How much frustration a ferromagnet on an eight-coordinated hexagonal net survives, J = (−1, J₂)

Spins 1/2 sit on an infinite eight-coordinated hexagonal net. Its 3D cell has three sites (A1 to A3), and A2(0,1,0) is A2 shifted by (0,1,0) cells. Each cell's twelve bonds form two symmetry classes:
class 1, J₁ = −1: A1–A2, A1–A2(0,1,0), A1–A3, A1–A3(1,1,0), A2–A3(0,0,1), A2–A3(1,0,1) (making a connected net)
class 2, J₂ > 0: A1–A2(−1,−1,0), A1–A2(1,2,0), A1–A3(−1,0,0), A1–A3(2,1,0), A2–A3(0,1,1), A2–A3(1,−1,1) (making separate nets)
H = Σ J Sᵢ·Sⱼ counts each bond once, with ħ = 1. Bound J₂*, the largest J₂ at which the fully polarized state is a ground state.

Bounds are rounded outwards (lower ones down, upper ones up), and a tiny safety margin can shift even round values. Gaps and percentages come from the printed bounds.

Let p₁, p₂ average the singlet projector Π = 1/4 − S·S by class. A cell's energy exceeds the polarized state's by 6p₁ − 6J₂p₂. Three spins obey aΠ₁₂ + bΠ₂₃ ≥ Π₁₃/(1/a + 1/b) for a, b > 0, like conductances in series. The path A1–A3–A1(−1,−1,0)–A2(−1,−1,0) spans a class-2 bond. Sharing each ferromagnetic coupling among that path's symmetry copies gives 1/3 to each of its three class-1 bonds. So J₂* ≥ 1/(3 × 3) = 1/9.

To test magnons of long wavelength, tilt the spins by small angles proportional to u = 0, 0, −1 on A1, A2, A3, growing by 2, 0 and 0 per cell along the axes. A bond's Π is then proportional to (Δu)², and by class Σ(Δu)² is 4 × 1² = 4 and 2 × 1² + 2 × 2² + 2 × 3² = 28. So J₂* ≤ 4/28 = 1/7 < 0.143.

A search for compact bound states of two, three or four magnons found none that beats one magnon.

Spread the coefficients of 6p₁ − 6J₂p₂ over a cluster to make an operator W, perhaps with added terms whose weights cancel over equivalent places. If W ≥ 0, then summing its symmetry copies shows that no state lies below the polarized one, so J₂* ≥ J₂. Here are five of 50 clusters tried with tuned weights, each the best trade-off of bound and simplicity in its size range:
I, A1 with two of its eight neighbours and two further sites: A1, A2, A2(0,1,0), A3(1,0,1), A3(0,1,1)
II, A1 with four of its eight neighbours and two further sites: A1, A2, A2(0,1,0), A3, A3(1,1,0), A1(1,1,0), A1(−1,−1,0)
III, a square with six of its 24 neighbours: A1, A3, A1(1,0,0), A3(2,1,0), A3(1,0,0), A3(1,1,0), A2(0,0,−1), A2(1,1,−1), A1(−1,−1,0), A1(2,1,0)
IV, a square with eight of its 24 neighbours: A1, A3, A1(1,0,0), A3(2,1,0), A3(1,0,0), A3(1,1,0), A2(0,0,−1), A2(1,1,−1), A1(−1,−1,0), A1(2,1,0), A2(1,0,0), A2(0,1,0)
V, a square with ten of its 24 neighbours: A1, A3, A1(1,0,0), A3(2,1,0), A3(1,0,0), A3(1,1,0), A2(0,0,−1), A2(1,1,−1), A1(−1,−1,0), A1(2,1,0), A2(−1,−1,0), A2(2,2,0), A2, A2(1,1,0)
The table has the best J₂ at which a search by Newton's method certified each, to 0.001, with the number of free weights in brackets.
cluster | sites | equal weights | tuned weights | added pair terms | added four-site terms | gap relative to 0.143 | seconds
I | 5 | 0.099 | 0.111 (1) | none free | none free | 22% | 0.1
II | 7 | 0.111 | 0.111 (2) | 0.111 (3) | none free | 22% | 0.2
III | 10 | 0.079 | 0.111 (5) | 0.125 (10) | 0.126 (19) | 12% | 2
IV | 12 | 0.095 | 0.111 (7) | 0.131 (16) | not run | 8.4% | 3
V | 14 | 0.081 | 0.111 (8) | 0.135 (24) | not run | 5.6% | 17

At J₂ = 0.11, number the sites of I from 1 to 5 and share out these weights evenly:
Π, class 1, total 6: 4 over 1–2, 1–3; 2 over 2–4, 3–5
Π, class 2, total −0.66: −0.66 over 2–5, 3–4
Interval Cholesky factorization proves W ≥ 0.0029 outside the polarized multiplet, where it vanishes, so J₂* ≥ 0.11. The table's 0.111 comes from a separate certificate at that J₂, with the weights tuned to seven decimals.

The best lower bound is the table's entry for V with added pair terms, whose certificate isn't printed. So 0.135 ≤ J₂* ≤ 0.143. Cluster V closes 75% of the distance from 1/9 to 0.143. No state tried beats the single magnon's 0.143, but the bounds leave room for one.